How many s, p, d and f electrons does Tc¹³⁺ have?

Tc¹³⁺ (zinc-like technetium) has 30 electrons and a fixed nucleus, with H = Σᵢ(−½∇ᵢ² − 43/rᵢ) + W (continuum, nonrelativistic, atomic units), where W sums 1/rᵢⱼ over 435 pairs. Let n count the electrons with orbital angular momentum l. Bound ⟨n⟩ in an exact ground state, of energy E.

Bounds are rounded outwards (lower ones down, upper ones up). The gap and percentages come from the printed numbers.

The Hartree–Fock determinant [Ar] 3d¹⁰ 4s² ¹S gives E ≤ −4148. So for any number t, a lower bound L on H + tn gives, in the ground state, t⟨n⟩ ≥ L − E ≥ L + 4148. Smearing the 30 electrons to Gaussians of width s lowers their repulsion, and their difference from a screening charge (charges q shaped like exp(−r²/a²)) has a positive Coulomb energy. Dropping that square gives Onsager's inequality W ≥ Σᵢu(rᵢ) − D, with u(r) = maxₛ[Σq erf(r/√(a² + s²))/r − 1/(√(2π)s)] and D = ΣΣqq′/√(π(a² + a′²)). That leaves independent electrons, whose lowest levels we add up. At t = 0, (q, a) = (1.8, 0.035), (6.5, 0.11), (15.9, 0.31), (5.7, 0.64) gives D ≤ 1334.43 (the unrounded sum of self-energies near 36.9, 153, 325, 20.3 and cross terms near 114, 104, 18.1, 355, 64.4, 144). At a few radii, with one term for each Gaussian and the smeared electron's self-energy last, adding the terms as rounded:

r | best s | u(r) | screened charge 43 − ru
0.02 | 0.025 | 44 + 64 + 58 + 10 − 16 = 160 | 39.8
0.05 | 0.033 | 30.9 + 60.0 + 57.1 + 10.0 − 12.1 = 145.9 | 35.7
0.1 | 0.050 | 17.6 + 49.3 + 55.3 + 9.9 − 8.0 = 124.1 | 30.6
0.2 | 0.081 | 9.0 + 31.3 + 49.5 + 9.7 − 4.9 = 94.6 | 24.1
0.5 | 0.18 | 3.60 + 12.99 + 30.26 + 8.12 − 2.22 = 52.75 | 16.6
1 | 0.41 | 1.80 + 6.49 + 15.81 + 5.34 − 0.97 = 28.47 | 14.5
2 | 0.90 | 0.90 + 3.24 + 7.93 + 2.82 − 0.44 = 14.45 | 14.1

Lower bounds on the filled levels of −½∇² − 43/r + u are 1s² −771.61, 2s² −119.86, 2p⁶ −112.57, 3s² −30.26, 3p⁶ −27.25, 3d¹⁰ −21.52, 4s² −12.00, so E ≥ −2921.58 − 1334.43 ≥ −4257. That gap, 109 or 2.6% of the upper bound's size, gets divided by t, so t can't be small, while a large t distorts the atom.

The term tn shifts every level of one l by t, so t > 0 bounds the count from below and t < 0 from above. Each time the screening is refitted and the levels are refilled. An l that the determinant leaves empty is only lowered. The table has the best t of a round series, and, if that gives information, a smaller and a larger one.

l | t | L | count
s | 50 | −4015 | ≥ 2.6
s | 100 | −3815 | ≥ 3.3
s | 200 | −3589 | ≥ 2.7
s | −15 | −4377 | ≤ 15.3
s | −30 | −4552 | ≤ 13.5
s | −70 | −5395 | ≤ 17.9
p | 10 | −4137 | ≥ 1.1
p | 20 | −4020 | ≥ 6.4
p | 50 | −3838 | ≥ 6.2
p | −10 | −4394 | ≤ 24.6
p | −20 | −4568 | ≤ 21.0
p | −50 | −5299 | ≤ 23.1
d | 10 | −4157 | ≥ −0.9 (no information)
d | 20 | −4103 | ≥ 2.2
d | 50 | −4102 | ≥ 0.9
d | −10 | −4371 | ≤ 22.3
d | −20 | −4494 | ≤ 17.3
d | −50 | −5083 | ≤ 18.7
f | −10 | −4267 | ≤ 11.9
f | −20 | −4308 | ≤ 8.0
f | −50 | −4808 | ≤ 13.2

With the s levels raised by 100, (q, a) = (1.9, 0.036), (6.2, 0.11), (14.4, 0.29), (7.5, 0.71) gives D ≤ 1296.13 and, per electron, the lower bounds 1s² −672.93, 2p⁶ −114.10, 3p⁶ −28.53, 3d¹⁰ −22.87, 2s² −21.42, 4p⁴ −11.28, so H + tn ≥ −2518.30 − 1296.13 ≥ −3815. Compared with t = 0, the filling has 4 more in 4p, with 2 fewer in 3s and 2 fewer in 4s. Hence the s count is ≥ (−3815 + 4148)/100 ≥ 3.3.

With the p levels lowered by 20, (q, a) = (1.9, 0.036), (6.7, 0.11), (12.7, 0.31), (8.5, 0.83) gives D ≤ 1184.52 and, per electron, the lower bounds 1s² −778.14, 2p⁶ −139.51, 2s² −126.79, 3p⁶ −51.92, 3s² −34.82, 4p⁶ −32.51, 3d⁶ −26.63, so H + tn ≥ −3382.92 − 1184.52 ≥ −4568. Compared with t = 0, the filling has 6 more in 4p, with 4 fewer in 3d and 2 fewer in 4s. Hence the p count is ≤ (−4568 + 4148)/(−20) ≤ 21.0.

With the d levels lowered by 20, (q, a) = (1.8, 0.035), (6.2, 0.11), (13.4, 0.28), (8.5, 0.74) gives D ≤ 1253.53 and, per electron, the lower bounds 1s² −775.51, 2s² −123.27, 2p⁶ −116.06, 3d¹⁰ −44.18, 3s² −32.75, 4d⁸ −29.80, so H + tn ≥ −3239.62 − 1253.53 ≥ −4494. Compared with t = 0, the filling has 8 more in 4d, with 6 fewer in 3p and 2 fewer in 4s. Hence the d count is ≤ (−4494 + 4148)/(−20) ≤ 17.3.

Taking the best rows, and that each count lies between 0 and 30:

l | determinant | certified
s | 2 + 2 + 2 + 2 | 3.3 to 13.5
p | 6 + 6 | 6.4 to 21.0
d | 10 | 2.2 to 17.3
f | 0 | 0.0 to 8.0

The lower bounds account for 11.9 of the 30 electrons, or 40%. The table shows a positive mean count for s, p and d, and leaves that open for f.